A parabolic quantum dot with Rashba coupling in a magnetic field

An electron in the continuum plane has H = ½π² + 4.5r² + ½(σ_xπ_y − σ_yπ_x), with π = p + 1.25(−y, x) for a field B = 2.5, Pauli matrices σ and ħ = m = e = 1. Enclose E, the lowest level with J = L_z + σ_z/2 = −1/2.

Bounds, including intermediate ones, are rounded outwards (lower ones down, upper ones up). Relative gaps and percentages come from the printed numbers.

The Fock–Darwin frequencies are Ω = √(9 + 1.5625) = 3.25 and Ω ± B/2 = 4.5 and 2. With n₊ and n₋ circular quanta, L_z = n₊ − n₋ and the energy is 3.25 + 4.5n₊ + 2n₋. The coupling raises n₊ while turning ↑ to ↓, with the squared element (0.5·4.5)²(n₊ + 1)/3.25 = (81/52)(n₊ + 1), and raises n₋ while turning ↓ to ↑, with (4/13)(n₋ + 1). The sector is a chain with energies aᵢ and bonds bᵢ from i to i + 1:
i | n₊, n₋, spin | aᵢ | bᵢ²
0 | 0, 0, ↓ | 3.25 | 4/13
1 | 0, 1, ↑ | 5.25 | 81/52
2 | 1, 1, ↓ | 9.75 | 8/13
3 | 1, 2, ↑ | 11.75 | 81/26
4 | 2, 2, ↓ | 16.25 | 12/13
5 | 2, 3, ↑ | 18.25 | 243/52
6 | 3, 3, ↓ | 22.75 | 16/13

Read as a gauge field, the coupling costs 0.25, and the diamagnetic inequality gives H ≥ 3 − 0.25 = 2.75. Completing a square on each mode instead leaves 3.25 − 9/26 for ↑ and 3.25 − 2/13 for ↓, so H ≥ 151/52.

Cutting the chain gives upper bounds. For lower bounds, Cauchy–Schwarz trades each bond b of the tail for shifts −w and −b²/w of its two sites. If the tail then stays above ε, there are at most as many levels below ε as negative pivots dᵢ = aᵢ − ε − bᵢ²/dᵢ₊₁.

Keep 3 sites, with w alternating between 0.074 and 0.24 from b₂ on. Site 3 becomes 11.75 − 0.24 − (8/13)/0.074 ≥ 3.19399, and site 4 becomes 16.25 − 0.074 − (81/26)/0.24 ≥ 3.19523. Every two sites these rise by 2.3 and 0.0096. At ε = 3.09003:
  d₂ = 6.65997 − 0.074 ≈ 6.58597
  d₁ = 2.15997 − (81/52)/6.58597 ≈ 1.923453
  d₀ = 0.15997 − (4/13)/1.923453 ≈ 0.0000013
With no negative pivots, E ≥ 3.09003. The plain cut at ε = 3.09024 has
  d₂ = 6.65976
  d₁ = 2.15976 − (81/52)/6.65976 ≈ 1.925864
  d₀ = 0.15976 − (4/13)/1.925864 ≈ −0.0000085
With one negative pivot, E ≤ 3.09024.

Keep 5 sites, with w alternating between 0.062 and 0.24 from b₄ on. Site 5 becomes 18.25 − 0.24 − (12/13)/0.062 ≥ 3.121662531, and site 6 becomes 22.75 − 0.062 − (243/52)/0.24 ≥ 3.216846153. Every two sites these rise by 1.5 and 0.0096. At ε = 3.090033763:
  d₄ = 13.159966237 − 0.062 ≈ 13.0979662
  d₃ = 8.659966237 − (81/26)/13.0979662 ≈ 8.42211369
  d₂ = 6.659966237 − (8/13)/8.42211369 ≈ 6.5868985205
  d₁ = 2.159966237 − (81/52)/6.5868985205 ≈ 1.92348281421
  d₀ = 0.159966237 − (4/13)/1.92348281421 ≈ 0.000000000016
With no negative pivots, E ≥ 3.090033763. The plain cut at ε = 3.090033790 has
  d₄ = 13.15996621
  d₃ = 8.65996621 − (81/26)/13.1599662 ≈ 8.42323425
  d₂ = 6.65996621 − (8/13)/8.42323425 ≈ 6.586908214
  d₁ = 2.15996621 − (81/52)/6.586908214 ≈ 1.9234831352
  d₀ = 0.15996621 − (4/13)/1.9234831352 ≈ −0.00000000029
With one negative pivot, E ≤ 3.090033790.

In exact arithmetic, with gaps relative to the oscillator energy 3.25:
sites | first w | lower | upper | relative gap | seconds
1 | 0.17 | 3.07 | 3.26 | 0.058 | 0.04
2 | 0.24 | 3.089 | 3.107 | 0.0055 | 0.04
3 | 0.074 | 3.09003 | 3.09024 | 6.5e-5 | 0.04
4 | 0.24 | 3.0900337 | 3.0900393 | 1.7e-6 | 0.04
5 | 0.062 | 3.090033763 | 3.090033790 | 8.3e-9 | 0.04

The eigenstate's weights on sites 0 to 4 are about 0.9206, 0.0766, 0.0027, 2.4e-5 and 4.3e-7 (uncertified). They give ⟨σ_z⟩ ≈ −0.847. Second-order perturbation theory from site 0 gives 3.25 − (4/13)/2 ≈ 3.09615, which is above the best upper bound by 0.19% of 3.25.

The lowest level at six values of J:
J | without the coupling | lower | upper
3/2 | 7.75 | 7.13537 | 7.13538
1/2 | 3.25 | 2.92405 | 2.92406
−1/2 | 3.25 | 3.09003 | 3.09004
−3/2 | 5.25 | 4.95201 | 4.95202
−5/2 | 7.25 | 6.82878 | 6.82879
−7/2 | 9.25 | 8.71639 | 8.71640
Of these, J = 1/2 is the lowest. Any other J has n₊ ≥ 2 or n₋ ≥ 4, so its quanta carry at least 8. Completing squares with a share 0.2 of that energy absorbs the coupling, and leaves at least 3.25 + 0.8·8 + min(−(9/26)/0.2, −(2/13)/0.2) ≥ 7.919, so J = 1/2 is the ground state.